Relaxation rate of a facilitated spin chain with a softened constraint

In equilibrium the sites of an infinite chain independently hold 0 or 1, with probabilities 1/2 and 1/2. Site i is redrawn at rate 1 if at least one of the sets {i + 2} and {i − 1, i + 1} holds only 1's, and at rate 1/20 otherwise. Bound the generator's gap Δ.

All bounds are rounded outwards (lower ones down, upper ones up). The percentage width comes from the printed bounds, as does the percentage after “at least”, which is rounded down.

Minus the generator is H = Σhᵢ, where hᵢ = g(1 − average over site i), and the rate g depends on the context, which is written with a dot for that site. Comparison with independent sites gives Δ ≥ 1/20.

On 2 free sites (in parentheses) between fixed ones, the nonzero blocks of H are
0(00,01,10,11)00: [[2,−1,−1,0], [−1,2,0,−1], [−1,0,2,−1], [0,−1,−1,2]]/40, eigenvalues 0, 1/20 (×2), 1/10
0(00,01,10,11)01: [[21,−20,−1,0], [−20,21,0,−1], [−1,0,21,−20], [0,−1,−20,21]]/40, eigenvalues 0, 1/20, 1, 21/20
0(00,01,10,11)10 (and 2 more with this spectrum): [[21,−1,−20,0], [−1,21,0,−20], [−20,0,40,−20], [0,−20,−20,40]]/40, characteristic polynomial x(x − 1)(40x² − 82x + 23), eigenvalues 0, (41 − √761)/40, 1, (41 + √761)/40
0(00,01,10,11)11 (and 1 more with this spectrum): [[2,−1,−1,0], [−1,2,0,−1], [−1,0,2,−1], [0,−1,−1,2]]/2, eigenvalues 0, 1 (×2), 2
1(00,01,10,11)00: [[2,−1,−1,0], [−1,21,0,−20], [−1,0,2,−1], [0,−20,−1,21]]/40, characteristic polynomial x(20x − 1)(800x² − 880x + 61), eigenvalues 0, 1/20, (22 − √362)/40, (22 + √362)/40

On 3 free sites, the slowest blocks of H are
0(000,001,010,011,100,101,110,111)00: [[3,−1,−1,0,−1,0,0,0], [−1,22,0,−1,0,−20,0,0], [−1,0,3,−1,0,0,−1,0], [0,−1,−1,22,0,0,0,−20], [−1,0,0,0,3,−1,−1,0], [0,−20,0,0,−1,41,0,−20], [0,0,−1,0,−1,0,3,−1], [0,0,0,−20,0,−20,−1,41]]/40, eigenvalues 0, 1/20, 0.0731, (22 − √362)/40, 0.124, …
1(000,001,010,011,100,101,110,111)00: [[3,−1,−1,0,−1,0,0,0], [−1,22,0,−1,0,−20,0,0], [−1,0,22,−1,0,0,−20,0], [0,−1,−1,22,0,0,0,−20], [−1,0,0,0,3,−1,−1,0], [0,−20,0,0,−1,41,0,−20], [0,0,−20,0,−1,0,22,−1], [0,0,0,−20,0,−20,−1,41]]/40, eigenvalues 0, 1/20, 0.0731, 0.0987, 0.362, …

A short certificate, checked exactly, is M = 0.15{h₁,h₂} + 0.3{h₂,h₃} + 0.3{h₃,h₄} + 0.25{h₄,h₅} + 0.45{h₁,h₃} + 0.2{h₂,h₄} + 0.35{h₃,h₅} + 0.6{h₁,h₄} + 0.4{h₂,h₅} + {h₁,h₅} + ΣᵢΣ_P aᵢ(P) g(P) Pᵢ ≥ 0, where h = Σg(P) P, with one projector P for each context:
context | g | a₁, a₂, a₃, a₄, a₅ | g − Σa
0·00 | 1/20 | −0.05, 0, −0.02, 0, 0 | 0.12
0·01 | 1 | 0.2, 0.15, 0.35, 0.05, 0.13 | 0.12
0·10 | 1/20 | 0.2, −1, 0, 0, 0.73 | 0.12
0·11 | 1 | 0.35, 0.15, 0.29, 0, 0.09 | 0.12
1·00 | 1/20 | −0.05, −0.03, 0, 0, 0.01 | 0.12
1·01 | 1 | 0.22, 0.15, 0.4, 0.05, 0.06 | 0.12
1·10 | 1 | −0.04, 0.25, 0.35, 0.24, 0.08 | 0.12
1·11 | 1 | 0.2, 0.1, 0.4, 0.2, −0.02 | 0.12
The anticommutators have total weight 1 at each distance up to 4, as in H², and farther terms commute and have products ≥ 0. So the translates of M add up to at most H² − 0.12H, and Δ ≥ 0.12.

Upper bounds. A test function Σₓe^(ikx)uₓ gives Δ ≤ f/S, its Dirichlet form over its variance, per site. Below, [w] is 1 where the string w occurs and 0 elsewhere. For u = [00000] at k = 0, f sums probability × rate × |change|² over one direction of each move that contributes: 0000(1→0)0000 1/512 × 1/40 × 25; 0000(1→0)0001 1/512 × 1/40 × 16; 0000(1→0)001 1/256 × 1/40 × 9; 0000(1→0)01 1/128 × 1/2 × 4; 0000(1→0)10 1/128 × 1/40 × 1; 0000(1→0)11 1/128 × 1/2 × 1; 1000(1→0)0000 1/512 × 1/40 × 16; 1000(1→0)0001 1/512 × 1/40 × 9; 1000(1→0)001 1/256 × 1/40 × 4; 1000(1→0)01 1/128 × 1/2 × 1; 100(1→0)0000 1/256 × 1/40 × 9; 100(1→0)0001 1/256 × 1/40 × 4; 100(1→0)001 1/128 × 1/40 × 1; 10(1→0)0000 1/128 × 1/40 × 4; 10(1→0)0001 1/128 × 1/40 × 1; 1(1→0)0000 1/64 × 1/40 × 1. S is the Fourier sum of the covariances at all distances. The best few distinct bounds from each length of string, with k the best multiple of π/2 or π/3 for each u:
u | mean | covariance at distance 0, 1, … | k | S | f | Δ ≤
[0] | 1/2 | 1/4 | 0 | 1/4 | 103/640 | 103/160
[00] | 1/4 | 3/16, 1/16 | 0 | 5/16 | 63/320 | 63/100
[01] | 1/4 | 3/16, −1/16 | π | 5/16 | 29/128 | 29/40
[000] | 1/8 | 7/64, 3/64, 1/64 | 0 | 15/64 | 17/160 | 34/75
[100] | 1/8 | 7/64, −1/64, −1/64 | π/2 | 9/64 | 9/128 | 1/2
[0000] | 1/16 | 15/256, 7/256, 3/256, 1/256 | 0 | 37/256 | 147/2560 | 147/370
[00000] | 1/32 | 31/1024, 15/1024, 7/1024, 3/1024, … | 0 | 83/1024 | 317/10240 | 317/830
[000000] | 1/64 | 63/4096, 31/4096, 15/4096, 7/4096, … | 0 | 177/4096 | 681/40960 | 227/590
Optimizing u on 2, 3, 7, 9 sites (2, 4, 64, 256 parameters, 0.4 s) gives Δ ≤ 0.584, 0.370, 0.268, 0.262 at k = 0.

Lower bounds. Let εₘ be the least nonzero level of m consecutive terms with the worst fixed boundary. Terms more than 2 apart commute, so their products are ≥ 0, and ‖h‖ ≤ 1. Squaring the block and adding its translates, as Knabe did, then gives Δ ≥ (mεₘ − 2²)/(m − 2), which no length below makes positive. More flexibly, a semidefinite program makes Σᵢⱼhᵢhⱼ/(m − |i − j|) − γΣhᵢ/m + Y⊗1 − 1⊗Y ≥ 0 on the block, where Y acts on the excited states of m − 1 terms, within each class of strings that they connect. Over all translates Y cancels and only distant products are missing, so H² ≥ γH and Δ ≥ γ.
m | largest matrix | εₘ ≥ | that boundary | unknowns in Y | γ | seconds
3 | 8 | 1/20 | 0…00 | 48 | fails (≈ −0.099) | 0.02
4 | 16 | 1/20 | 0…00 | 224 | 0.0694 | 0.05
5 | 32 | 1/20 | 0…00 | 960 | 0.196 | 0.5
6 | 64 | 1/20 | 0…00 | 3968 | 0.228 | 15
7 | 128 | 0.049999 | 0…00 | – | not run | 0.07
8 | 256 | 0.049999 | 0…00 | – | not run | 0.3

What mattered at m = 5. Each version of that inequality is limited by a worst block state (uncertified), whose products at distance 0, 1, … add up to about the best γ, in units of its energy. With Y = 0 it has 51, 1, 42, <1, 6% of its energy on successive terms, whereas Y forces equal shares.
version | % of its energy in the leading contexts | products by distance | γ
Y = 0 | 0·01: 28, 0·11: 25, 1·01: 12, 0·00: 11, the rest: 24 | 0.779, −0.030, −0.854, 0.011, 0.066 | none
no products beyond distance 2 | 0·01: 34, 0·00: 33, 0·11: 8, 1·10: 7, the rest: 18 | 0.5980, −0.0689, −0.5076 | 0.0215
full | 0·00: 73, 0·01: 14, 1·10: 4, 1·00: 4, the rest: 5 | 0.253, −0.029, −0.115, 0.050, 0.037 | 0.196

So 0.228 ≤ Δ ≤ 0.262, a width of 13% of the upper bound. The level ε₈ ≤ 0.050001, with ≈0, ≈0, ≈0, ≈0, ≈0, ≈0, ≈0, 100% of its energy on successive terms (averaged over its degenerate states), lies at least 78% below Δ: the ends put it inside the bulk gap.